Anharmonic zero-point energy of O₃

In dimensionless normal coordinates q ∈ ℝ³, without rotational and Coriolis terms, model O₃ by H = Σωᵢ(pᵢ² + qᵢ²)/2 + V₃ + V₄ + 0.015Σqᵢ⁶, with pᵢ = −i∂ᵢ. In cm⁻¹, ω₁ = 1257 (O–O stretch), ω₂ = 1203 (O–O stretch) and ω₃ = 750 (bend), and

V₃ = −45(q₁³ + q₂²q₃) − 34q₁²q₃ − 209q₁q₂² − 13q₁q₃² − 18q₃³,
V₄ = 1.7q₁⁴ + 28q₁²q₂² − 1.1q₁²q₃² + 14q₁q₂²q₃ + 7.2q₂⁴ − 5.7q₂²q₃² + 0.5q₃⁴.

These are the leading terms, rounded, of a fit to B3LYP/def2-TZVPP gradients, and the sextic wall is added by hand. Bound the lowest eigenvalue E. All claims are about this model, not about experiment.

Bounds, including any figure marked "at least", are rounded outwards (lower ones down, upper ones up), and the threshold for t is rounded up. Widths and percentages come from the printed numbers.

The wall is needed. Without it, the potential along q = t(0, 1, 2) is 2101.5t² − 234t³ − 7.6t⁴, negative beyond t = 7.27, so a wave packet moved out there has arbitrarily low energy.

The harmonic ground state has energy 1605, plus ¾(1.7 + 7.2 + 0.5) + ¼(28 − 1.1 − 5.7) = 12.35 from V₄ and 0.084375 from the wall. So E ≤ 1617.434375. At second order, V₃'s mean slopes lower this by 178.5²/2514 + 66.5²/1500 = 15.62, and its three-quantum states by 3.76 (2.98 from q₁q₂²). The result, 1598.05, is no bound.

For polynomials Wᵢ(q), ‖(∂ᵢ + Wᵢ)ψ‖² ≥ 0 says that pᵢ² ≥ ∂ᵢWᵢ − Wᵢ². So E ≥ L if the potential plus Σωᵢ(∂ᵢWᵢ − Wᵢ²)/2 − L is a sum of squares. A semidefinite program finds W and Gram matrices of sizes 13 and 7, which are then made exact and checked. The slack is the distance from L to the best upper bound, 1598.53, relative to the 18.9 by which the harmonic state lies above that.

terms in Wᵢ | coefficients | L | slack | time
linear | 7 | 1191.6 | 2150% | 100 ms
linear, and qᵢ², qᵢ³ | 12 | 1430.0 | 892% | 100 ms
any quadratic (without qᵢ³) | 17 | 1572.3 | 139% | 90 ms
cubic in qᵢ and one other mode | 30 | 1593.8 | 25% | 100 ms
any cubic | 33 | 1594.1 | 23% | 100 ms

Ritz's method gives E ≤ 1602.03 with up to 2 quanta (10 states), 1598.55 with up to 4 quanta (35 states), 1598.54 with up to 6 quanta (84 states) and 1598.53 with up to 14 quanta (680 states).

The last certificate's largest terms are

W₁ ≈ 0.999q₁ − 0.095 − 0.053q₂² − 0.035q₁² − 0.015q₁q₃
W₂ ≈ 1.002q₂ − 0.115q₁q₂ − 0.02q₂q₃ − 0.003q₂q₃² + 0.003q₁²q₂
W₃ ≈ 0.996q₃ − 0.054 − 0.027q₂² − 0.024q₃² − 0.019q₁²

To first order, −209q₁q₂² calls for 2·(−209)/3663 = −0.11 as the coefficient of q₁q₂ in W₂; the optimum has −0.12. The dual program is a relaxation: it minimizes the energy over moments of q that obey just these inequalities. The next table gives the fall in L when one Wᵢ alone is kept linear, and uncertified moments for linear W / cubic W / the best Ritz state.

mode | loss | ⟨q⟩ | ⟨q²⟩ | ⟨q⁴⟩
1 (1257) | 120 | 0.064 / 0.142 / 0.141 | 0.712 / 0.528 / 0.525 | 38.03 / 0.68 / 0.84
2 (1203) | 32 | 0 | 0.617 / 0.509 / 0.506 | 16.30 / 0.50 / 0.77
3 (750) | 40 | 0.066 / 0.091 / 0.090 | 0.866 / 0.515 / 0.515 | 55.29 / 0.80 / 0.80

Of the first row's slack, the second row (one-mode terms) removes 59%, and the fourth (those and pairs of modes) 98.8%. For this model of O₃, 1594.1 ≤ E ≤ 1598.53, a width of 0.28% of E. The harmonic value 1605 is too high by at least 6.4, and the second-order one is not excluded. With the wall raised from 0.015, the same methods give [1595.5, 1598.8] (width 3.3) at 0.045 and [1597.3, 1599.4] (width 2.1) at 0.15.

Gaps and ratios use the printed bounds unless stated. Intermediate decimals and uncertified values are each rounded from full precision, but the second-order result uses the printed terms. The final lower bound is the row 'any cubic', and needs its whole certificate, not just the terms printed.